An off-centre donor in a parabolic wire

The confinement has ω_x = 0.5 and ω_y = 0.5. In effective atomic units and without spin, H = ½p² + 0.125(x − 1)² + 0.125y² − 1/r. Enclose E, the lowest level with even parity under y → −y and even parity under z → −z, in the 3D continuum.

Bounds, including intermediate ones, are rounded outwards (lower ones down, upper ones up). Gaps and percentages come from the printed numbers.

Expanded, H = H₀ − 1/r with H₀ = ½p² + 0.125ρ² − 0.25x + 0.125, where ρ² = x² + y². Its normal modes have Ω = 0.5 along x; Ω = 0.5 along y, and motion along z is free. So its spectrum in the sector starts at E₀ = 0.5.

Dropping the harmonic terms leaves the Coulomb level n = 1, so E ≥ −1/2. Giving 0.43p² to the attraction puts its level n = 1 at −0.5/0.86. Then H₀ − 0.43p² starts at 0.5·√0.14 ≥ 0.1870. Together, E ≥ −0.3944. From above, the trial function e^(−λr) with nℓ, abs(m) = 1s, 0 has ⟨H⟩ = 0.5λ² − λ + 0.125 + 0.25/λ², and λ = 1.3 gives E ≤ −0.1820.

To prove E ≥ ε, show that H − ε has no negative eigenvalue. For a share t of the kinetic energy, write H − ε = [t(p² + λ²)/2 − 1/r] + W. The bracket is diagonal in the Sturmians, which are Coulomb functions with the common exponent λ and ⟨1/r⟩ = 1. Its entries are tλn − 1, with n = radial nodes + ℓ + 1, so only the first few are negative. If W ≥ 0, then W ≥ WP(PWP)⁻¹PW for any projector P (Aronszajn), and with P on a few Sturmians that leaves a finite matrix. For one function φ, with w = ⟨s, Wφ⟩ on each Sturmian s, the determinant changes sign, so that one negative eigenvalue is lifted, if ⟨φ, Wφ⟩ + Σw²/(tλn − 1) < 0. Sturmians left out of a table have w = 0.

Take t = 0.538, λ = 1.5 and ε = −0.266. Then H₀ − 0.269p² starts at 0.5·√0.462 ≥ 0.33985. That is at least ε + tλ²/2 = 0.33925, so W ≥ 0. For the single Sturmian φ with nℓ, abs(m) = 1s, 0,
  Wφ = [0.693/r − 0.734 + 0.125ρ² − 0.25x]φ.
The table has each operator's element between s and φ at λ = 1. By scaling, w is their sum with the weights −0.734/1.5 ≈ −0.48933, 0.125/1.5³ ≈ 0.037037 and −0.25/1.5² ≈ −0.11111, plus 0.693 for s = φ.
s (nℓ, abs(m)) | overlap | ρ² | x | w | tλn − 1 | w²/(tλn − 1)
1s, 0 | 1 | 2 | 0 | 0.27774 | −0.193 | −0.39969
2s, 0 | −√2/2 | −3√2 | 0 | 0.18887 | 0.614 | 0.058098
2p, 1 | 0 | 0 | −√2 | 0.15713 | 0.614 | 0.040211
3s, 0 | 0 | 2√3 | 0 | 0.12830 | 1.421 | 0.011584
3p, 1 | 0 | 0 | √2/2 | −0.078567 | 1.421 | 0.0043440
3d, 0 | 0 | −√6 | 0 | −0.090722 | 1.421 | 0.0057920
4s, 0 | 0 | −1 | 0 | −0.037037 | 2.228 | 6.16e-4
4d, 0 | 0 | 1 | 0 | 0.037037 | 2.228 | 6.16e-4
The last column and ⟨φ, Wφ⟩ = 0.27774 add up to −6.9e-4 < 0. That lifts the bracket's only negative entry, so E ≥ −0.266.

A mixture φ = Σ c·s does better, at t = 0.79, λ = 1.1 and ε = −0.254. Then H₀ − 0.395p² starts at 0.5·√0.21 ≥ 0.22912. That covers ε + tλ²/2 = 0.22395. With ⟨X⟩ for ⟨s, Xφ⟩ at λ = 1.1,
  w = ⟨s, Wφ⟩ = 0.231·n·c − 0.226⟨1⟩ + 0.125⟨ρ²⟩ − 0.25⟨x⟩.
s (nℓ, abs(m)) | c | ⟨1⟩ | ⟨ρ²⟩ | ⟨x⟩ | w | tλn − 1 | w²/(tλn − 1)
1s, 0 | 15 | 12.351 | 16.164 | 1.1688 | 2.4020 | −0.131 | −44.043
2s, 0 | 2 | −6.00600 | −26.7766 | −2.47934 | −0.44588 | 0.738 | 0.269
2p, 1 | −1 | −1.8182 | −9.0158 | −12.573 | 1.9652 | 0.738 | 5.2331
3s, 0 | 0 | −2.2268 | 9.5941 | 2.0244 | 1.1964 | 1.607 | 0.89071
3p, 1 | 0 | 0.909091 | 13.5237 | 2.15422 | 0.94645 | 1.607 | 0.55742
3d, 2 | 0 | 0 | 0 | 2.4793 | −0.61983 | 1.607 | 0.239
3d, 0 | 0 | 0 | −14.592 | −1.4314 | −1.4662 | 1.607 | 1.3377
4s, 0 | 0 | 0 | 7.8556 | −0.58439 | 1.1280 | 2.476 | 0.51389
4p, 1 | 0 | 0 | −8.5531 | 2.6135 | −1.7225 | 2.476 | 1.1983
4d, 2 | 0 | 0 | 0 | −1.0122 | 0.25305 | 2.476 | 0.0259
4d, 0 | 0 | 0 | −1.4805 | 0.58439 | −0.33116 | 2.476 | 0.0443
4f, 1 | 0 | 0 | 4.6557 | 0 | 0.58196 | 2.476 | 0.137
5s, 0 | 0 | 0 | −4.7517 | 0 | −0.59396 | 3.345 | 0.105
5p, 1 | 0 | 0 | 2.0160 | 0 | 0.25200 | 3.345 | 0.0190
5d, 0 | 0 | 0 | 3.9756 | 0 | 0.49695 | 3.345 | 0.0738
5f, 1 | 0 | 0 | −1.6460 | 0 | −0.20575 | 3.345 | 0.0127
Here Σ cw = 33.17 and the last column sums to −33.39. Their total is negative, so E ≥ −0.254.

Now P takes all Sturmians with n ≤ N. The upper bound is Rayleigh–Ritz's in the same shells, with its own λ, and both are checked in interval arithmetic.
N | functions | λ | t | lower | upper | gap/binding | seconds, given λ
1 | 1 | 1.4 | 0.59 | −0.267 | −0.182 | 0.11 | 0.02
2 | 3 | 1.8 | 0.397 | −0.256 | −0.228 | 0.038 | 0.03
3 | 7 | 1.5 | 0.526 | −0.2477 | −0.2408 | 0.0093 | 0.04
5 | 22 | 2 | 0.327 | −0.24544 | −0.24493 | 6.8e-4 | 0.06
7 | 50 | 2 | 0.327 | −0.245193 | −0.245162 | 4.2e-5 | 0.08
10 | 125 | 2 | 0.32 | −0.24517520 | −0.24517431 | 1.2e-6 | 0.1
14 | 308 | 2 | 0.32 | −0.2451745909 | −0.2451745833 | 1.0e-8 | 0.6
λ and t are only roughly tuned in each row, so a row can do worse than an earlier bound. The binding energy obeys 0.7451745833 ≤ E₀ − E ≤ 0.7451745909, and relative gaps use its lower end. The earlier lower bounds fall short of the best upper one by 34% (free atom), 20% (shared kinetic energy), 2.8% (one-function projection) and 1.2% (mixture). For a host like GaN (mass 0.22, permittivity 9.5) the energy unit is 66.3 meV, so this level lies about 49.4 meV below E₀.

Perturbation theory from −1/2 adds 0.375 at first order, and −43/192 (ℓ = 0), −9/64 (ℓ = 1) and −5/96 (ℓ = 2) at second order. Its total, −0.542, is below the best lower bound by 40% of the binding energy.

Keeping only the lowest angular momenta, at N = 7 and the same λ, with t searched afresh:
max ℓ | its weight in ψ at N = 14 (uncertified) | lower | upper
0 | 0.9494 | −0.268 | −0.198
1 | 0.0435 | −0.2485 | −0.2380
2 | 0.0060 | −0.24583 | −0.2437
3 | 8.8e-4 | −0.24531 | −0.24492
4 | 1.1e-4 | −0.245226 | −0.245091

The best Ritz function's moments (uncertified), with the first trial's in brackets, are ⟨1/r⟩ ≈ 1.13 (1.30), ⟨x²⟩ ≈ 0.716 (0.592), ⟨y²⟩ ≈ 0.562 (0.592), ⟨z²⟩ ≈ 0.815 (0.592) and ⟨x⟩ ≈ 0.328 (0).

Other levels, bounded the same way:
sector | level | lower | upper | level − E ≥ | ≤
even in y, odd in z | 1 | 0.26240 | 0.26260 | 0.50757 | 0.50778
odd in y, even in z | 1 | 0.58131 | 0.58133 | 0.82648 | 0.82651
odd in y, odd in z | 1 | 0.8042 | 0.8059 | 1.0493 | 1.0511

Varying the offset, which leaves E₀ the same:
offset | binding at least | at most
0.1 | 0.83028 | 0.83031
0.6 | 0.79977 | 0.79980
1 | 0.74517 | 0.74518
1.3 | 0.68821 | 0.68828